Building Bazley's bound for ¹Σ⁺, ³Σ⁺ and ³Π in LiHeH₂⁵⁺ (line, R = 1.25 bohr)

Two electrons move in the continuum around fixed nuclei: He, H(1), Li and H(2) lie on a line in that order, with spacing R, where R = 1.25. In atomic units Ĥ = h₁ + h₂ + 1/r₁₂, with h = −∇²/2 − 2/r_He − 1/r_H(1) − 3/r_Li − 1/r_H(2). Energies omit the nuclear repulsion, 2/1.25 + 2·3/1.25 + 1/2.5 + 6/2.5 + 2/3.75 ≈ 9.733. The point group is C∞v, of whose rotations about the z axis only multiples of 45° are used to sort the states. In each of the sectors ¹Σ⁺ (totally symmetric), ³Σ⁺ and ³Π (transforming like x), the levels are E₀ ≤ E₁ ≤ …, with each multiplet counted once. Which configurations carry the lower bound on E₀?

Bounds are rounded outwards (lower ones down, upper ones up). Gaps and percentages come from the printed numbers.

The states of h below −1.16 are counted by the eigenvalues above 1 of its Birman–Schwinger kernel. Expanding that in 2024 Sturmians, with a bound on the rest, shows that eigenvalue number 29 is at most 0.978, so there are only 28: 10×σ + 5×π + 3×δ + φ. Gaussian orbitals |i⟩ approximate those, and 2×π + 4×σ more, marked °, allow for correlation. Bounds on their residuals prove h ≥ Σ eᵢ|i⟩⟨i| − 1.16(1 − P), where P projects on all 36. These are the main ones used below, with their radius about the centre of charge, their mean inverse distance from each kind of centre (which shows where they sit) and their e:

orbital | √⟨r²⟩ | ⟨1/r_He⟩ | ⟨1/r_H(1)⟩ | ⟨1/r_Li⟩ | ⟨1/r_H(2)⟩ | e
1σ | 0.902 | 0.41 | 0.83 | 2.99 | 0.79 | −6.915
2σ | 1.55 | 1.56 | 1.21 | 0.60 | 0.35 | −4.534
3σ | 1.63 | 1.05 | 0.99 | 0.81 | 0.73 | −3.603
4σ | 1.95 | 0.52 | 0.63 | 1.00 | 1.05 | −3.114
1π | 1.5 | 0.44 | 0.71 | 0.88 | 0.56 | −3.110
2π | 2.1 | 0.61 | 0.63 | 0.55 | 0.44 | −2.357
5σ | 2.2 | 0.47 | 0.73 | 0.57 | 0.56 | −2.317
6σ | 2.6 | 0.63 | 0.48 | 0.46 | 0.41 | −1.878
3π | 2.8 | 0.36 | 0.45 | 0.50 | 0.45 | −1.779
7σ | 3.1 | 0.50 | 0.49 | 0.49 | 0.44 | −1.756
4π | 2.8 | 0.44 | 0.42 | 0.44 | 0.38 | −1.604
8σ | 3.4 | 0.34 | 0.36 | 0.51 | 0.41 | −1.594
6π° | 2.3 | 0.49 | 0.77 | 0.92 | 0.45 | −0.980
11σ° | 2.6 | 0.58 | 0.82 | 0.71 | 1.19 | −0.900
12σ° | 2.2 | 0.64 | 0.69 | 1.19 | 0.65 | −0.824
13σ° | 2.1 | 0.41 | 0.69 | 2.75 | 0.71 | −0.572
7π° | 2.4 | 0.48 | 0.71 | 1.08 | 0.53 | −0.531

Without repulsion a configuration has its bare energy, the sum of its e. A state with an electron outside P is only known to lie above −6.915 − 1.16 = −8.075, a ceiling on every bound from these orbitals. Bazley's projection restores part of the repulsion: by Cauchy–Schwarz, 1/r₁₂ is at least the operator that is (Q r₁₂ Q)⁻¹ on a set Q of configurations and 0 elsewhere, so that replacement lowers every level. A bound is set either by an eigenvalue of the matrix inside Q or by something left outside. Q starts from the lowest configuration. Each later step adds the lowest one outside if that holds the bound down, and otherwise the one that gains most at that step. The first few give a certificate: with their bare energies D on a diagonal and a rounded matrix M ≥ Q r₁₂ Q, completing squares in D + M⁻¹ − x leaves as many negative ones as there are eigenvalues below x. That is done with the exact M⁻¹ and shown rounded, without terms under 0.0005, and rounding M and x can leave it a little below the table's row for the same configurations. The conclusions use each table's last row, and not these short certificates.

¹Σ⁺ has 14·15/2 (σ⊗σ) + 7·8/2 (π⊗π) + 3·4/2 (δ⊗δ) + 1·2/2 (φ⊗φ) = 140 configurations. From above, 256 correlated Gaussians give −12.1200, which leaves 1.7100 to recover from bare (1σ)².

added to Q | its bare energy | bound set by | E₀ ≥ | recovered
(1σ)² | −6.915 − 6.915 = −13.830 | Q's matrix | −12.469 | 79.6%
1σ 4σ | −6.915 − 3.114 = −10.029 | Q's matrix | −12.422 | 82.3%
1σ 13σ° | −6.915 − 0.572 = −7.487 | Q's matrix | −12.394 | 84.0%
1σ 8σ | −6.915 − 1.594 = −8.509 | Q's matrix | −12.364 | 85.7%
1σ 2σ | −6.915 − 4.534 = −11.449 | Q's matrix | −12.349 | 86.6%
1σ 6σ | −6.915 − 1.878 = −8.793 | Q's matrix | −12.346 | 86.8%
1σ 11σ° | −6.915 − 0.900 = −7.815 | Q's matrix | −12.342 | 87.0%
all 140 |  | Q's matrix | −12.261 | 91.8%

For the first three, with x = −12.396:

rows of M | rows of M⁻¹, to four decimals | diagonal of D + M⁻¹ − x
0.735  −0.225  −0.122 | 1.4557  0.2263  0.1559 | 0.0217
−0.225  1.642  −0.282 | 0.2263  0.6638  0.1388 | 3.0308
−0.122  −0.282  1.548 | 0.1559  0.1388  0.6836 | 5.5926

The quadratic form is about 5.593(v₃ + 0.028v₁ + 0.025v₂)² + 3.027(v₂ + 0.073v₁)² + 0.0010v₁². Outside Q nothing is below 1σ 2σ at −11.449, so E₀ ≥ −12.396, against the table's −12.394.

³Σ⁺ has 14·13/2 (σ⊗σ) + 7·6/2 (π⊗π) + 3·2/2 (δ⊗δ) = 115 configurations. From above, 256 correlated Gaussians give −10.9317, which leaves 0.5173 to recover from bare 1σ 2σ.

added to Q | its bare energy | bound set by | E₀ ≥ | recovered
1σ 2σ | −6.915 − 4.534 = −11.449 | Q's matrix | −10.975 | 91.6%
1σ 3σ | −6.915 − 3.603 = −10.518 | Q's matrix | −10.962 | 94.1%
2σ 3σ | −4.534 − 3.603 = −8.137 | Q's matrix | −10.956 | 95.3%
1σ 4σ | −6.915 − 3.114 = −10.029 | Q's matrix | −10.953 | 95.9%
1σ 5σ | −6.915 − 2.317 = −9.232 | Q's matrix | −10.951 | 96.3%
2σ 12σ° | −4.534 − 0.824 = −5.358 | Q's matrix | −10.949 | 96.7%
2σ 7σ | −4.534 − 1.756 = −6.290 | Q's matrix | −10.948 | 96.8%
all 115 |  | Q's matrix | −10.942 | 98.0%

For the first three, with x = −10.957:

rows of M | rows of M⁻¹, to four decimals | diagonal of D + M⁻¹ − x
2.110  −0.483  −0.264 | 0.5121  0.1358  0.0569 | 0.0201
−0.483  1.790  0.076 | 0.1358  0.5955  −0.0043 | 1.0345
−0.264  0.076  2.194 | 0.0569  −0.0043  0.4628 | 3.2828

The quadratic form is about 3.283(v₃ + 0.017v₁ − 0.001v₂)² + 1.034(v₂ + 0.131v₁)² + 0.0013v₁². Outside Q nothing is below 1σ 4σ at −10.029, so E₀ ≥ −10.957, against the table's −10.956.

³Π has 14·7 (σ⊗π) + 7·3 (π⊗δ) + 3·1 (δ⊗φ) = 122 configurations. From above, 256 correlated Gaussians give −9.3020, which leaves 0.7230 to recover from bare 1σ 1π.

added to Q | its bare energy | bound set by | E₀ ≥ | recovered
1σ 1π | −6.915 − 3.110 = −10.025 | Q's matrix | −9.375 | 89.9%
1σ 3π | −6.915 − 1.779 = −8.694 | Q's matrix | −9.363 | 91.6%
1σ 6π° | −6.915 − 0.980 = −7.895 | Q's matrix | −9.356 | 92.5%
4σ 1π | −3.114 − 3.110 = −6.224 | Q's matrix | −9.351 | 93.2%
1σ 4π | −6.915 − 1.604 = −8.519 | Q's matrix | −9.348 | 93.6%
1σ 7π° | −6.915 − 0.531 = −7.446 | Q's matrix | −9.345 | 94.1%
1σ 2π | −6.915 − 2.357 = −9.272 | Q's matrix | −9.343 | 94.3%
all 122 |  | Q's matrix | −9.320 | 97.5%

For the first three, with x = −9.357:

rows of M | rows of M⁻¹, to four decimals | diagonal of D + M⁻¹ − x
1.538  −0.334  −0.155 | 0.6809  0.1040  0.0806 | 0.0129
−0.334  2.630  −0.571 | 0.1040  0.4206  0.1252 | 1.0836
−0.155  −0.571  2.047 | 0.0806  0.1252  0.5295 | 1.9915

The quadratic form is about 1.992(v₃ + 0.040v₁ + 0.063v₂)² + 1.076(v₂ + 0.092v₁)² + 0.0005v₁². Outside Q nothing is below 1σ 2π at −9.272, so E₀ ≥ −9.357, against the table's −9.356.

Taking out of the full Q every configuration with an orbital of one symmetry lowers the bounds by:

orbitals | ¹Σ⁺ | ³Σ⁺ | ³Π
σ | 1.569 (to bare (1σ)²) | 0.507 (to bare 1σ 2σ) | 0.705 (to bare 1σ 1π)
π | 0.035 | 0.001 | 0.705 (to bare 1σ 1π)
δ | under 0.001 | under 0.001 | 0.003
φ | under 0.001 | unused | under 0.001

The full bounds took 42 s. In the vector that attains each (uncertified), the slack comes from the projected repulsion and from replacing h by e. Those two parts reach from the unrounded bound up to that vector's own true energy, and so need not add up to the gap to the Gaussians' upper bound. That gap is also given relative to the ionization energy (the ion's ground energy, from a separate trial function, less this level's upper bound: −6.911 + 12.120 = 5.209 for ¹Σ⁺, −6.911 + 10.931 = 4.020 for ³Σ⁺, −6.911 + 9.302 = 2.391 for ³Π).

sector | leading weights | true − projected repulsion | ⟨h₁ + h₂⟩ − bare | gap
¹Σ⁺ | (1σ)² 0.977, 1σ 4σ 0.010, 1σ 2σ 0.0077 | 1.6285 − 1.4815 = 0.1470 | 0.0132 | 0.1410 (2.7%)
³Σ⁺ | 1σ 2σ 0.978, 1σ 3σ 0.019, 1σ 4σ 0.0014 | 0.4877 − 0.4842 = 0.0035 | 0.0067 | 0.0103 (0.26%)
³Π | 1σ 1π 0.953, 1σ 2π 0.030, 1σ 3π 0.010 | 0.6674 − 0.6551 = 0.0123 | 0.0089 | 0.0180 (0.75%)